²³F in the d5/2–s1/2–d3/2 shell model with a contact force, spin 5/2

²³F is modelled as one proton and six neutrons outside an inert ¹⁶O core, in the finite basis of the orbits 0d5/2, 1s1/2 and 0d3/2 at ε = 0, 0.9 and 5.1 MeV. They interact only through the contact force −C b³ δ(r₁ − r₂), for oscillator orbitals of length b, with C = 80 MeV for pairs of isospin 0 and 50 MeV for isospin 1. Bound E, the lowest of the 302 levels with spin I = 5/2.

Bounds are rounded outwards (lower ones down, upper ones up). Gaps come from the printed numbers, and each set of other percentages is rounded to sum to 100%, counting any unlisted rest.

Diagonal elements of the interaction V, in MeV:
d5/2–d5/2, J = 0…5: −2.50, −2.17, −0.57, −1.22, −0.24, −1.90
d5/2–s1/2, J = 2, 3: −0.63, −1.59 (T = 0) and −0.60, 0 (T = 1)
d5/2–d3/2, J = 1…4: −4.80, −1.90, −0.99, −1.90 (T = 0) and 0, −0.29, 0, −0.95 (T = 1)
s1/2–s1/2, J = 0, 1: −2.03, −3.25
s1/2–d3/2, J = 1, 2: −1.59, −0.95 (T = 0) and 0, −0.40 (T = 1)
d3/2–d3/2, J = 0…3: −1.67, −1.60, −0.33, −1.60
Between J = 0 pairs in d5/2, s1/2, d3/2, V ≈ [−2.50, −0.86, −2.04; −0.86, −2.03, −0.70; −2.04, −0.70, −1.67].

Average over all determinants of protons (d5/2)¹, neutrons (d5/2)⁶. Pair counts times means of the unrounded V, isospin 0 then 1, are 3.5·(−1.714) + 17.5·(−0.500) for d5/2–d5/2. With Σε = 0, this centroid, taken without regard to spin, is −14.75.

H is the sum over 21 pairs of V + (ε₁ + ε₂)/6, whose lowest eigenvalues, with their (J, T), are at least −6.831 (1, 0), −4.134 (0, 1), −2.723 (3, 0) and −2.212 (2, 0). So E ≥ 21·(−6.831) ≥ −143.46. By Sasaki's bound one pair state holds at most (7 − 1)/2 = 3 pairs, so filling the multiplets gives E ≥ 9·(−6.831) + 9·(−4.134) + 3·(−2.723) ≥ −106.86.

Minimizing ⟨H⟩ over two-body density matrices that obey necessary conditions gives a lower bound. Coupled to good angular momentum, the matrix has 63 entries, with ⟨I²⟩ = 35/4 (which fixes the spin only on average) and ⟨T²⟩ ≥ 35/4. D, Q and G require ⟨O†O⟩ ≥ 0 for O = aa, a†a† and a†a, and T1 and T2 require ⟨O†O + OO†⟩ ≥ 0 for a†a†a† and a†a†a, in blocks labelled by the rank and isospin of O. Where a row's optimum clearly violates a block not yet imposed, one is named. The last row gives up isospin averaging, to fix exactly Z = 1 valence proton.
conditions | blocks, largest size | E ≥ | gap | violated eigenvalue | time
D | 10, 5 | −58.85 | 1678% | G(1, 0): −1.9 | 30 ms
DQ | 20, 5 | −58.85 | 1678% | G(1, 0): −1.9 | 50 ms
DG | 22, 8 | −25.97 | 352% | T2(3/2, 1/2): −0.19 | 70 ms
DQG | 32, 8 | −25.97 | 352% | T2(3/2, 1/2): −0.19 | 80 ms
+T1 | 45, 22 | −25.97 | 352% | T2(3/2, 1/2): −0.19 | 0.2 s
+T2 | 60, 66 | −21.82 | 185% | – | 0.9 s
+sharp Z | 64, 130 | −18.09 | 35% | – | 20 s
From above, diagonalization (1,068 states, 50 ms) gives −17.23. So −18.09 ≤ E ≤ −17.23 MeV, with the lower bound from the +sharp Z row, whose own certificate isn't printed. Gaps to that upper bound are shares of 2.48 MeV, the trial state's gain below the centroid.

In the trial state, the DQG certificate's squares make up its gap of 8.74 MeV (D 54%, G 46%). Of its 12 G blocks, these matter most. Listed, from unrounded values, are the lowest eigenvalue at the DQ optimum, the MeV lost if the block is dropped, its squares' value in the trial state, and the main transitions in its leading square.
block | eigenvalue | loss | value | transitions
(1, 0) | −1.86 | 6.2 | 0.68 | 57% d3/2→d5/2, 16% d3/2→d3/2, 13% s1/2→s1/2
(3, 0) | −0.47 | 6.0 | 1.42 | 54% d3/2→d5/2, 28% d5/2→d5/2, 17% d3/2→d3/2
(2, 0) | −0.98 | 2.9 | 1.28 | 49% d3/2→s1/2, 30% s1/2→d5/2, 16% d5/2→s1/2
(2, 1) | −0.09 | 0.10 | 0.43 | 41% d3/2→s1/2, 24% d3/2→d5/2, 13% d3/2→d3/2
(4, 0) | −0.06 | 0.019 | 0.21 | 75% d5/2→d5/2, 23% d3/2→d5/2

The orbits' occupations (uncertified), and the number of pairs in the fullest J = 0 isotriplet:
optimum | d5/2 | s1/2 | d3/2 | pairs
DQ | 2.86 | 2.19 | 1.95 | 8.92
DQG | 4.44 | 1.64 | 0.91 | 1.02
+T1 | 4.44 | 1.64 | 0.91 | 1.02
+T2 | 4.87 | 1.52 | 0.61 | 1.28
diagonalization | 5.97 | 0.72 | 0.30 | 1.44

The lowest level of each of these spins, with the same H, has these two lower bounds and upper bound:
I | DQG | +T2, proton number fixed exactly | E ≤
1/2 | −26.61 | −18.18 | −17.09
3/2 | −26.43 | −18.33 | −14.99
5/2 | −25.97 | −18.09 | −17.23
7/2 | −25.21 | −17.43 | −14.96
9/2 | −24.17 | −16.37 | −15.13
11/2 | −22.82 | −14.86 | −13.08
13/2 | −21.18 | −12.93 | −11.83
These figures can't order I = 1/2, 3/2 or 7/2 against I = 5/2. Above the I = 5/2 level, I = 9/2 lies at 0.86 to 2.96, I = 11/2 lies at 2.37 to 5.01 and I = 13/2 lies at 4.30 to 6.26 MeV.